Lowest level of a decomino with hard, free and attractive walls

A B C ·
D E F ·
G H I J

In the union of these 10 unit squares, a particle has the energy ∫|∇ψ|² + ∮αψ², so that ∂ψ/∂n + αψ = 0 on the boundary. Here α = −1.5 along the bottom of GHIJ; α = 0 (free, or Neumann) along the top of ABC and the right of J; and α = ∞ (hard, ψ = 0) on every other wall. Bound the lowest eigenvalue λ, in the continuum, and decide its sign. Which shared edges matter most to the lower bound?

Bounds are rounded outwards (lower ones down, upper ones up). Gaps and losses come from the printed numbers.

Along a straight run of squares, the energy per unit probability is at least the lowest level of an interval with the same length and end coefficients.

direction | runs | length | α at the ends | level ≥
along x | ABC, DEF | 3 | ∞, ∞ | 1.096
along x | GHIJ | 4 | 0, ∞ | 0.154
along y | ADG, BEH, CFI | 3 | −1.5, 0 | −2.252
along y | J | 1 | −1.5, ∞ | −1.659

No square's two runs are cheaper than G's, so slicing gives λ ≥ −2.098.

From above, try a piecewise bilinear ψ with these corner values:

 0  0  0  0  ·
 0  0  0  0  ·
 0  2  3  0  0
 0  9 15 17 17

Summed over A to J, ∫|∇ψ|² = (0 + 0 + 0 + 16 + 40 + 36 + 304 + 640 + 1288 + 1734)/6 = 2029/3 and ∫ψ² = (0 + 0 + 0 + 16 + 76 + 36 + 412 + 2206 + 3394 + 3468)/36 = 2402/9. The integral of ψ² is 2158/3 where α = −1.5. So λ ≤ −1812/1201 ≤ −1.508.

Hersch's method gives each shared edge its own number p, and adds p∫ψ² over that edge to the energy on one side and −p∫ψ² on the other, which changes nothing in total. Each square then separates into intervals with these Robin coefficients at their ends (α at walls), and λ is at least the lowest square's level. The table gives each interval's two coefficients and its ground state, with rounded constants and coordinates measured within the square, and adds up the exact levels, each rounded down.

square | x ends: ground state | y ends: ground state | level ≥
A | (∞, −0.83): sin(0.702x) | (−1.38, 0): cosh(1.52(1−y)) | 0.492 − 2.308 = −1.816
B | (0.83, 0.52): cos(1.09x − 0.65) | (−1.63, 0): cosh(1.73(1−y)) | 1.195 − 3.010 = −1.815
C | (−0.52, ∞): sin(1.14(1−x)) | (−1.67, 0): cosh(1.77(1−y)) | 1.309 − 3.133 = −1.824
D | (∞, −0.84): sin(0.682x) | (−1.5, 1.38): cosh(1.51(1−y) + 1.6) | 0.464 − 2.270 = −1.806
E | (0.84, −0.22): cos(0.599x − 0.95) | (−1.48, 1.63): sinh(1.47(1−y) + 1.5) | 0.359 − 2.168 = −1.809
F | (0.22, ∞): sin(1.70(1−x)) | (−2.16, 1.67): cosh(2.17(1−y) + 1.0) | 2.888 − 4.698 = −1.810
G | (∞, −0.85): sin(0.661x) | (−1.5, 1.5): exp(−1.5y) | 0.436 − 2.250 = −1.814
H | (0.85, −0.18): cos(0.648x − 0.92) | (−1.5, 1.48): cosh(1.50(1−y) + 2.5) | 0.420 − 2.254 = −1.834
I | (0.18, 0.16): cos(0.575x − 0.30) | (−1.5, 2.16): sinh(1.47(1−y) + 0.83) | 0.330 − 2.162 = −1.832
J | (−0.16, 0): cosh(0.411(1−x)) | (−1.5, ∞): sinh(1.29(1−y)) | −0.169 − 1.659 = −1.828

Hence λ ≥ −1.834, set by H. Subdividing tightens this. Each row below uses the optimal p on its grid for the lower bound, and Rayleigh–Ritz with piecewise biquadratic functions for the upper one. The best trial state's kinetic energy is 3.15. Graded parts grow as 1:3:5:… from both ends.

parts per side | numbers p | functions | lower | upper | gap/kinetic energy | time
1 | 13 | 41 | −1.829 | −1.773 | 1.8% | 10 ms
2 equal | 66 | 163 | −1.815 | −1.791 | 0.76% | 20 ms
4 graded | 292 | 647 | −1.8028 | −1.7948 | 0.25% | 50 ms
8 graded | 1224 | 2575 | −1.7980 | −1.7955 | 0.079% | 0.3 s
16 graded | 5008 | 10271 | −1.79634 | −1.79564 | 0.022% | 0.8 s

The attraction pulls λ below zero, which the bilinear trial state is the first to prove.

The undivided squares give −1.829 with optimal p. Here one edge at a time is held at p = 0, a plain Neumann cut, and the others are re-optimized.

edge | size of its best p | λ ≥ | loss
G–H | 0.86 | −2.049 | 0.220
F–I | 2.17 | −1.997 | 0.168
I–J | 0.16 | −1.920 | 0.091
E–H | 1.49 | −1.915 | 0.086
H–I | 0.18 | −1.905 | 0.076
D–G | 1.50 | −1.845 | 0.016
B–E | 1.64 | −1.834 | 0.005
D–E | 0.84 | −1.834 | 0.005
C–F | 1.67 | −1.831 | 0.002
E–F | 0.22 | −1.830 | 0.001
A–D | 1.38 | −1.830 | 0.001
A–B | 0.83 | −1.830 | 0.001
B–C | 0.52 | −1.830 | 0.001